Three-index conditions on a few orbitals: SiNSi, (9e, 8o)

The model geometry is linear, with these bond lengths in Å: each Si–N 1.64. H is the Coulomb Hamiltonian of 9 electrons in the 8 natural orbitals of a ²B₂g CASSCF/cc-pVTZ solution, with 13 inner orbitals (5 ag, 1 b₂g, 1 b₃g, 4 b₁u, 1 b₂u, 1 b₃u) kept full. This finite model is defined by its integrals in double precision, and its lower bounds say nothing about the continuum.

Orbitals (D2h labels; main atomic weights):
1 (ag): nonbonding σ; Si 3s 80%, Si 3p 17%
2 (b₁u): nonbonding σ; Si 3s 72%, Si 3p 27%
3 (b₂u): π(Si–N); N 2p 71%, Si 3p 27%
4 (b₃u): π(Si–N); N 2p 67%, Si 3p 32%
5 (b₂g): nonbonding π; Si 3p 99%
6 (b₃u): π*(Si–N); Si 3p 67%, N 2p 33%
7 (b₂u): π*(Si–N); Si 3p 71%, N 2p 28%
8 (b₃g): nonbonding π; Si 3p 96%

The determinant Φ with occupations |22221000⟩ and unpaired spins up lies at −632.3016 hartree. E is H's lowest doublet eigenvalue, in millihartree (mEh) from there, and −E will be called the correlation energy. On which orbitals must T1 and T2′ be imposed to mend the DQG lower bound?

Energy bounds are rounded outwards (lower ones down, upper ones up). The gaps and percentages that follow come from the printed numbers.

⟨H⟩ is linear in the one- and two-electron density matrices (the moments), so its minimum under conditions that every state obeys is a lower bound, here certified in interval arithmetic. The minimizing moments are called the optimum. With annihilators a, occupations n = a†a and their total N, ⟨B†B⟩ ≥ 0 for any linear combination B of monomials aa (D), a†a† (Q) or a†a (G). For aaa (T1) or a†aa (T2), the three-electron terms cancel in ⟨B†B + BB†⟩ ≥ 0. T2′ is ⟨B†B + CC†⟩ ≥ 0, where C is of type a†aa and B adds single annihilators to it. With S_z = S = 1/2, the sum rules are ⟨X(N↑ − 5)⟩ = ⟨X(N↓ − 4)⟩ = ⟨XS₊⟩ = 0 for X = 1 or a†a.

Full CI (298 ²B₂g functions) gives a state Ψ with the leading weights |22221000⟩ 0.886, |22211100⟩ 0.023, |22111110⟩ 0.018, |22201200⟩ 0.015, |11221011⟩ 0.013, |22120101⟩ 0.011 and occupations 1.965, 1.965, 1.946, 1.923, 0.991, 0.095, 0.060, 0.054. Ψ proves E ≤ −84.181 and is numerically exact, so a lower bound's gap to that is its own slack. DQG gives E ≥ −102.31 in 0.2 s, a gap of 18.129 mEh, or 22% of the correlation energy.

Restricted to k orbitals, T1 and T2′ are matrices with one row for each operator, or C(2k,3) + 2k C(2k,2) + 2k rows. The DQG optimum, with (uncertified) occupations 1.944, 1.937, 1.930, 1.915, 0.981, 0.104, 0.078, 0.111, violates them by over 10⁻⁵ on 7 of the 28 pairs, 41 of the 56 triples and 69 of the 70 quadruples of orbitals. An eigenvalue is the least value of a condition's mean square over B with coefficients of norm 1. Each line below adds the conditions on one of the most violated sets to DQG, or on all sets of a size at once, as separate matrices.
orbitals | rows | lowest eigenvalue | E ≥ | DQG gap closed
{2,7} | 32 | −0.0059 | −102.29 | 0.1%
{4,7} | 32 | −0.0055 | −102.24 | 0.4%
{2,3,7} | 116 | −0.014 | −102.09 | 1.2%
{2,3,8} | 116 | −0.012 | −102.23 | 0.4%
{4,5,6} | 116 | −0.011 | −101.62 | 3.8%
{1,2,5,6} | 288 | −0.017 | −101.21 | 6.1%
{2,3,7,8} | 288 | −0.017 | −101.87 | 2.4%
{1,4,5,6} | 288 | −0.017 | −101.31 | 5.5%
{2,3,5,7} | 288 | −0.016 | −101.87 | 2.4%
all pairs | 896 | – | −102.16 | 0.8%
all triples | 6496 | – | −100.09 | 12%

Now grow the best of those quadruples, 1, 2 [nonbonding σ], 5 [nonbonding π] and 6 [π*(Si–N)], by adding each time the orbital that exposes the lowest eigenvalue. The DQG optimum violates T1 on the set. Take B₁ = a₂↓a₁↓a₁↑, B₂ = a₆↑a₅↓a₁↓, B₃ = a₅↓a₅↑a₂↓ and B₄ = a₆↓a₅↓a₁↑ (braces are anticommutators).
rounded mean of | Ψ | DQG
{B₁†, B₁} = n₁↑n₁↓n₂↓ + (1−n₁↑)(1−n₁↓)(1−n₂↓) = 1 − n₁↑ − n₁↓ − n₂↓ + n₁↑n₁↓ + n₁↑n₂↓ + n₁↓n₂↓ | 0.9654 | 0.9491
{B₂†, B₂} = n₁↓n₅↓n₆↑ + (1−n₁↓)(1−n₅↓)(1−n₆↑) | 0.0315 | 0.0209
{B₃†, B₃} = n₂↓n₅↑n₅↓ + (1−n₂↓)(1−n₅↑)(1−n₅↓) | 0.0021 | 0.0099
{B₄†, B₄} = n₁↑n₅↓n₆↓ + (1−n₁↑)(1−n₅↓)(1−n₆↓) | 0.0142 | 0.0049
{B₁†, B₂} = −[n₁↓ + (1−n₁↓)]a†₁↑a†₂↓a₆↑a₅↓ = −a†₁↑a†₂↓a₆↑a₅↓ | −0.0370 | −0.0854
{B₁†, B₃} = [n₂↓ + (1−n₂↓)]a†₁↑a†₁↓a₅↓a₅↑ = a†₁↑a†₁↓a₅↓a₅↑ | −0.0010 | 0.0011
{B₁†, B₄} = [n₁↑ + (1−n₁↑)]a†₁↓a†₂↓a₆↓a₅↓ = a†₁↓a†₂↓a₆↓a₅↓ | 0.0050 | 0.0600
{B₂†, B₃} = −[n₅↓ + (1−n₅↓)]a†₁↓a†₆↑a₅↑a₂↓ = −a†₁↓a†₆↑a₅↑a₂↓ | 0.0011 | 0.0062
{B₂†, B₄} = [n₅↓ + (1−n₅↓)]a†₁↓a†₆↑a₆↓a₁↑ = a†₁↓a†₆↑a₆↓a₁↑ | −0.0002 | −0.0012
{B₃†, B₄} = −[n₅↓ + (1−n₅↓)]a†₂↓a†₅↑a₆↓a₁↑ = −a†₂↓a†₅↑a₆↓a₁↑ | 0.0000 | −0.0024
For B = B₁ + 4B₂ − 4B₃ − 8B₄, the last column gives ⟨B†B + BB†⟩ = 0.9491 + 16×0.0209 + 16×0.0099 + 64×0.0049 − 8×0.0854 − 8×0.0011 − 16×0.0600 − 32×0.0062 + 64×0.0012 − 64×0.0024 = −0.1717, against 2.0214 in Ψ.
The DQG optimum violates T2′ on the set. Take B₁ = a†₁↑a₆↓a₅↓ and B₂ = a†₁↑a₂↓a₁↓.
rounded mean of | Ψ | DQG
{B₁†, B₁} = (1−n₁↑)n₅↓n₆↓ + n₁↑(1−n₅↓)(1−n₆↓) = n₁↑ − n₁↑n₅↓ − n₁↑n₆↓ + n₅↓n₆↓ | 0.936 | 0.943
{B₂†, B₂} = (1−n₁↑)n₁↓n₂↓ + n₁↑(1−n₁↓)(1−n₂↓) | 0.000 | −0.001
{B₁†, B₂} = [(1−n₁↑) + n₁↑]a†₅↓a†₆↓a₂↓a₁↓ = a†₅↓a†₆↓a₂↓a₁↓ | 0.005 | 0.060
The last column's −0.001 for B₂ is already impossible, and the cross term makes it worse. For B = B₁ − 10B₂, ⟨B†B + BB†⟩ = 0.943 − 100×0.001 − 20×0.060 = −0.357, against 0.836 in Ψ. With 288 rows on {1,2,5,6} (0.2 s), E ≥ −101.21: 6.1% of the DQG gap is closed.

Adding orbital 3, 4, 7 or 8 would expose an eigenvalue of −0.0090, −0.016, −0.0074 or −0.0028, so 4 [π(Si–N)] is next. The previous optimum violates T1 on the enlarged set. For B = a₆↑a₅↑a₄↑, {B†, B} = n₄↑n₅↑n₆↑ + (1−n₄↑)(1−n₅↑)(1−n₆↑) = 1 − n₄↑ − n₅↑ − n₆↑ + n₄↑n₅↑ + n₄↑n₆↑ + n₅↑n₆↑ has the mean 0.005 in Ψ, but −0.008 in that optimum.
The previous optimum violates T2′ on the enlarged set. Take B₁ = a†₄↑a₆↓a₅↓ and B₂ = a†₆↑a₅↓a₄↓.
rounded mean of | Ψ | optimum
{B₁†, B₁} = (1−n₄↑)n₅↓n₆↓ + n₄↑(1−n₅↓)(1−n₆↓) = n₄↑ − n₄↑n₅↓ − n₄↑n₆↓ + n₅↓n₆↓ | 0.935 | 0.938
{B₂†, B₂} = n₄↓n₅↓(1−n₆↑) + (1−n₄↓)(1−n₅↓)n₆↑ | 0.017 | 0.014
{B₁†, B₂} = [n₅↓ + (1−n₅↓)]a†₆↑a†₆↓a₄↓a₄↑ = a†₆↑a†₆↓a₄↓a₄↑ | −0.119 | −0.139
In the last column the cross term's size exceeds the Cauchy–Schwarz limit √(0.938×0.014) = 0.115. For B = B₁ + 5B₂, ⟨B†B + BB†⟩ = 0.938 + 25×0.014 − 10×0.139 = −0.102, against 0.170 in Ψ. With 580 rows on {1,2,4,5,6} (0.4 s), E ≥ −99.56: 15% of the DQG gap is closed.

Adding orbital 3, 7 or 8 would expose an eigenvalue of −0.010, −0.010 or −0.017, so 8 [nonbonding π] is next. The previous optimum violates T1 on the enlarged set. For B = a₈↓a₅↓a₂↓, {B†, B} = n₂↓n₅↓n₈↓ + (1−n₂↓)(1−n₅↓)(1−n₈↓) = 1 − n₂↓ − n₅↓ − n₈↓ + n₂↓n₅↓ + n₂↓n₈↓ + n₅↓n₈↓ has the mean 0.0057 in Ψ, but −0.0020 in that optimum.
The previous optimum violates T2′ on the enlarged set. For B = a†₈↓a₆↓a₄↓, {B†, B} = n₄↓n₆↓(1−n₈↓) + (1−n₄↓)(1−n₆↓)n₈↓ = n₈↓ + n₄↓n₆↓ − n₄↓n₈↓ − n₆↓n₈↓ has the mean 0.003 in Ψ, but −0.005 in that optimum. With 1,024 rows on {1,2,4,5,6,8} (0.6 s), E ≥ −98.63: 20% of the DQG gap is closed.

Adding orbital 3 or 7 would expose an eigenvalue of −0.024 or −0.017, so 3 [π(Si–N)] is next. With 1,652 rows on {1,2,3,4,5,6,8} (1.2 s), E ≥ −95.64: 37% of the DQG gap is closed.

Orbital 7 [π*(Si–N)] comes last. With 2,496 rows on {1,2,3,4,5,6,7,8} (2.5 s), E ≥ −85.204: 94% of the DQG gap is closed, and 1.023 mEh (1.2% of the correlation energy) is left.

Leaving one orbital out loses part of the full gain, from DQG to T1 and T2′ on all orbitals:
orbital | occupation in Ψ | E ≥ | share of the full gain lost
1 [nonbonding σ] | 1.965 | −93.50 | 48%
2 [nonbonding σ] | 1.965 | −92.97 | 45%
3 [π(Si–N)] | 1.946 | −95.59 | 61%
4 [π(Si–N)] | 1.923 | −93.52 | 49%
5 [nonbonding π] | 0.991 | −91.74 | 38%
6 [π*(Si–N)] | 0.095 | −95.28 | 59%
7 [π*(Si–N)] | 0.060 | −95.64 | 61%
8 [nonbonding π] | 0.054 | −93.88 | 51%